A ground-state bootstrap for a spin-½ chain with XIZ, ZX and X terms

Each site n ∈ ℤ has a spin ½, with Pauli matrices Xₙ, Yₙ, Zₙ, and

H = Σₙ [XₙZₙ₊₂ − 0.5 (ZₙXₙ₊₁ + Xₙ)].

Without a trial state, bound ⟨ZₙXₙ₊₁⟩ and the energy per site, e, in every translation-invariant ground state.

Bounds are rounded outwards (lower ones down, upper ones up). Widths and percentages come from the printed bounds.

A ground state is stationary and no local operator A can lower its energy, so ⟨[H, A]⟩ = 0 and ⟨A†[H, A]⟩ ≥ 0. Here

[H, Xₙ] = 2i(−0.5YₙXₙ₊₁ + Xₙ₋₂Yₙ),
[H, Yₙ] = 2i(−0.5Zₙ − 0.5Zₙ₋₁Zₙ + 0.5XₙXₙ₊₁ − Xₙ₋₂Xₙ + ZₙZₙ₊₂),
[H, Zₙ] = 2i(0.5Yₙ + 0.5Zₙ₋₁Yₙ − YₙZₙ₊₂).

A semidefinite program over locally translation-invariant density matrices on four spins gives only ⟨ZₙXₙ₊₁⟩ ≥ −0.708. Each line adds one equation, or the real part of one inequality, rescaled and with its strings translated to the origin. It was picked for its gain and brevity, from up to 12 violated ones tried at that step. Its value at the previous optimum and the program's new bound follow. Any last steps that gained almost nothing are left out.
- A = 2Y₁ + 2iZ₁ − iX₁X₂: ⟨5X₁ + 4Z₁ + 8Z₁X₂ − 14X₁Z₃ + 4X₁X₄ + 2X₁Y₂Y₃ − Y₁Y₂X₃ − 2Z₁X₂Z₃ + Z₁Z₂X₃ − 2X₁X₃X₄⟩ ≥ 6 (was −5.66), and now ⟨ZₙXₙ₊₁⟩ ≥ −0.603.
- A = Y₁ + iZ₁: ⟨2X₁ + 2Z₁ + 3Z₁X₂ − 6X₁Z₃⟩ ≥ 2 (was 1.42), and now ⟨ZₙXₙ₊₁⟩ ≥ −0.569.
- A = Y₁X₂: ⟨X₁ − Z₁X₂ + 2X₁Y₂Y₃ − Y₁Y₂X₃ + 2Z₁X₂Z₃ − Z₁Z₂X₃ − 2X₁X₃X₄⟩ = 0 (was 0.67), and now ⟨ZₙXₙ₊₁⟩ ≥ −0.561.
- A = Y₁: ⟨Z₁ − X₁X₂ + Z₁Z₂ + 2X₁X₃ − 2Z₁Z₃⟩ = 0 (was 0.24), and now ⟨ZₙXₙ₊₁⟩ ≥ −0.556.

Starting afresh from ⟨ZₙXₙ₊₁⟩ ≤ 0.708:
- A = Y₁X₂: ⟨X₁ − Z₁X₂ + 2X₁Y₂Y₃ − Y₁Y₂X₃ + 2Z₁X₂Z₃ − Z₁Z₂X₃ − 2X₁X₃X₄⟩ = 0 (was −0.71), and now ⟨ZₙXₙ₊₁⟩ ≤ 0.702.
- A = X₁Y₂ + 2iX₁Z₂: ⟨5X₁ + 8Z₁ + Z₁X₂ − 22X₁Z₃ + 8X₁Z₃X₄⟩ ≥ 4 (was 1.54), and now ⟨ZₙXₙ₊₁⟩ ≤ 0.700.

Starting afresh from e ≤ 1.115:
- A = Z₁Y₂ + iZ₁Z₂: ⟨4X₁ + 2Z₁ − 2X₁X₂ + 5Z₁X₂ − 10X₁Z₃ + 4X₁X₂Z₃ − 2Z₁X₂X₃⟩ ≥ 2 (was −12.79), and now e ≤ 0.222.
- A = 2Y₂ + iZ₂ + iZ₁Z₂: ⟨9X₁ + 13Z₁X₂ − 22X₁Z₃ + 8Z₁Z₄ − 4Z₁X₂Z₄⟩ ≥ 8 (was −9.07), and now e ≤ 0.023.
- A = Y₁ − iX₁X₂ + 2iZ₁Z₂: ⟨9X₁ − 4Z₁ + 4X₁Z₂ − 4Y₁Y₂ + 12Z₁X₂ + 8Z₁Z₂ − 24X₁Z₃ − 4Z₁Z₃ + 4X₁X₄⟩ ≥ 2 (was −0.19), and now e ≤ 0.012.

The state may be averaged over complex conjugation and over the Pauli strings that commute with H, which settles many equations. With the remaining ones that fit the window (for single strings A within it), and the inequalities of all A on k adjacent spins, the bounds are as follows. Widths are those of e, relative to the estimate |e| ≈ 0.88308 from the trial state below.

spins | k | equations | ⟨ZₙXₙ₊₁⟩ | e | width / |e| | time
3 | 1 | 1 | −0.596 to 0.708 | −1.148 to 0.001 | 130% | 0.08 s
4 | 2 | 6 | −0.537 to 0.695 | −1.112 to −0.082 | 117% | 0.2 s
5 | 3 | 29 | −0.263 to 0.572 | −0.9290 to −0.655 | 31% | 2 s
6 | 3 | 121 | −0.242 to 0.568 | −0.910 to −0.663 | 28% | 22 s

A matrix-product state of bond dimension 32 has ⟨ZₙXₙ₊₁⟩ = 0.3943 and proves e ≤ −0.88308. On five spins:

conditions | ⟨ZₙXₙ₊₁⟩
equations only | −0.637 to 0.637
equations, k = 1 | −0.484 to 0.637
equations, k = 2 | −0.469 to 0.633
equations, k = 3 | −0.263 to 0.572
e ≤ −0.88308 only | 0.004 to 0.571
equations, k = 3, e ≤ −0.88308 | 0.044 to 0.566

The interval from commutators, of width 0.835, is 1.5 times wider than the one from the trial energy, of width 0.567. On five spins positivity alone gives e ≥ −0.9413, and commutators raise that to −0.9290, closing about 21% of its gap to −0.88308. Without a trial state, the best bounds are −0.242 ≤ ⟨ZₙXₙ₊₁⟩ ≤ 0.568 and −0.910 ≤ e ≤ −0.663. They come from the first table's row for six spins. The programs' certificates are not printed.